The Neumann gap of a polyomino of 17 squares

· · A B · · ·
· · · C · · ·
· · D E · F ·
· G H I J K L
M N O P · · ·
· Q · · · · ·

With ∂ψ/∂n = 0 on the boundary of these 17 unit squares, the continuum −∇² has λ₁ = 0. Bound λ₂. Where does the comparison with a graph lose?

Bounds are rounded outwards (lower ones down, upper ones up). Widths come from the printed bounds.

Let m be the mean of ψ on a square. Over adjacent pairs, Σ(m − m′)² ≤ ∫|∇ψ|², and the variance within the squares is at most ∫|∇ψ|²/π². Adding the variances between and within them gives 1/λ₂ ≤ 1/a + 1/π², where a is the gap of the squares' graph Laplacian.

Dropping DH, GN and HO leaves a tree. Join every pair of squares by its path. By Cauchy–Schwarz, 17/a is at most the largest total length of the paths through one link.

link | smaller side | sizes | each side's summed distances to it | total length
IP | MNOPQ | 5, 12 | 9, 24 | 5×12 + 12×9 + 5×24 = 288
EI | ABCDE | 5, 12 | 7, 26 | 5×12 + 12×7 + 5×26 = 274
OP | MNOQ | 4, 13 | 5, 36 | 4×13 + 13×5 + 4×36 = 261
IJ | FJKL | 4, 13 | 5, 29 | 4×13 + 13×5 + 4×29 = 233
NO | MNQ | 3, 14 | 2, 49 | 3×14 + 14×2 + 3×49 = 217
CE | ABC | 3, 14 | 3, 39 | 3×14 + 14×3 + 3×39 = 201
JK | FKL | 3, 14 | 2, 42 | 3×14 + 14×2 + 3×42 = 196
BC | AB | 2, 15 | 1, 53 | 2×15 + 15×1 + 2×53 = 151
HI | GH | 2, 15 | 1, 35 | 2×15 + 15×1 + 2×35 = 115
AB | A | 1, 16 | 0, 68 | 16 + 68 = 84
MN | M | 1, 16 | 0, 64 | 16 + 64 = 80
NQ | Q | 1, 16 | 0, 64 | 16 + 64 = 80
FK | F | 1, 16 | 0, 57 | 16 + 57 = 73
KL | L | 1, 16 | 0, 57 | 16 + 57 = 73
GH | G | 1, 16 | 0, 50 | 16 + 50 = 66
DE | D | 1, 16 | 0, 44 | 16 + 44 = 60

So a ≥ 17/288 and λ₂ ≥ 0.0586. The full Laplacian has the diagonal (1, 2, 2, 2, 3, 1, 2, 4, 4, 2, 3, 1, 1, 4, 3, 2, 1). With 0.135 taken off it, the pivots are 0.865, 0.709, 0.454, 1.87, 0.128, 0.865, 1.87, 0.550, −52.7, 1.88, 1.18, 0.016, 0.865, 2.01, 1.47, 1.42, 0.0078. Only I's is negative, so a > 0.135 and λ₂ ≥ 0.133. From above, try a bilinear ψ with these corner values:

  ·   · −14 −14 −13   ·   ·   ·
  ·   · −14 −12 −11   ·   ·   ·
  ·   ·  −4  −5  −6  18  17   ·
  ·  −4  −3  −2   2  14  18  20
 −4  −4  −3  −1   3  12  18  20
 −4  −4  −3  −1   0   ·   ·   ·
  ·  −4  −4   ·   ·   ·   ·   ·

Summed from A to Q, ∫|∇ψ|² = (16 + 30 + 220 + 28 + 220 + 52 + 6 + 16 + 102 + 672 + 160 + 24 + 0 + 6 + 24 + 60 + 4)/6 = 820/3, ∫ψ² = (6568 + 5640 + 2710 + 454 + 376 + 10120 + 444 + 190 + 60 + 2496 + 8728 + 13008 + 576 + 444 + 156 + 30 + 508)/36 = 13127/9 and ∫ψ = 0. Without its mean, ψ gives λ₂ ≤ 0.188. On triangles of diameter h, Crouzeix–Raviart elements with Liu's correction, and conforming linear ones, give these lower and upper bounds:

h | edges | lower | upper | width/upper | time
1 | 117 | 0.146 | 0.190 | 23% | 6 ms
1/2 | 438 | 0.158 | 0.176 | 10% | 10 ms
1/4 | 1692 | 0.1630 | 0.1699 | 4.1% | 20 ms
1/8 | 6648 | 0.1650 | 0.1678 | 1.7% | 0.2 s (also bounding λ₃ to λ₆)

Test each step on an accurate normalized trial state, of energy 0.1664 (uncertified). Its Σ(m − m′)² is 0.136, which is 82% of that energy. Its means carry 98.8% of the norm, and their Rayleigh quotient on the graph is 0.138, against a ≈ 0.135. The largest jumps in m are 0.20 at IJ, 0.20 at JK, 0.14 at CE and 0.10 at EI.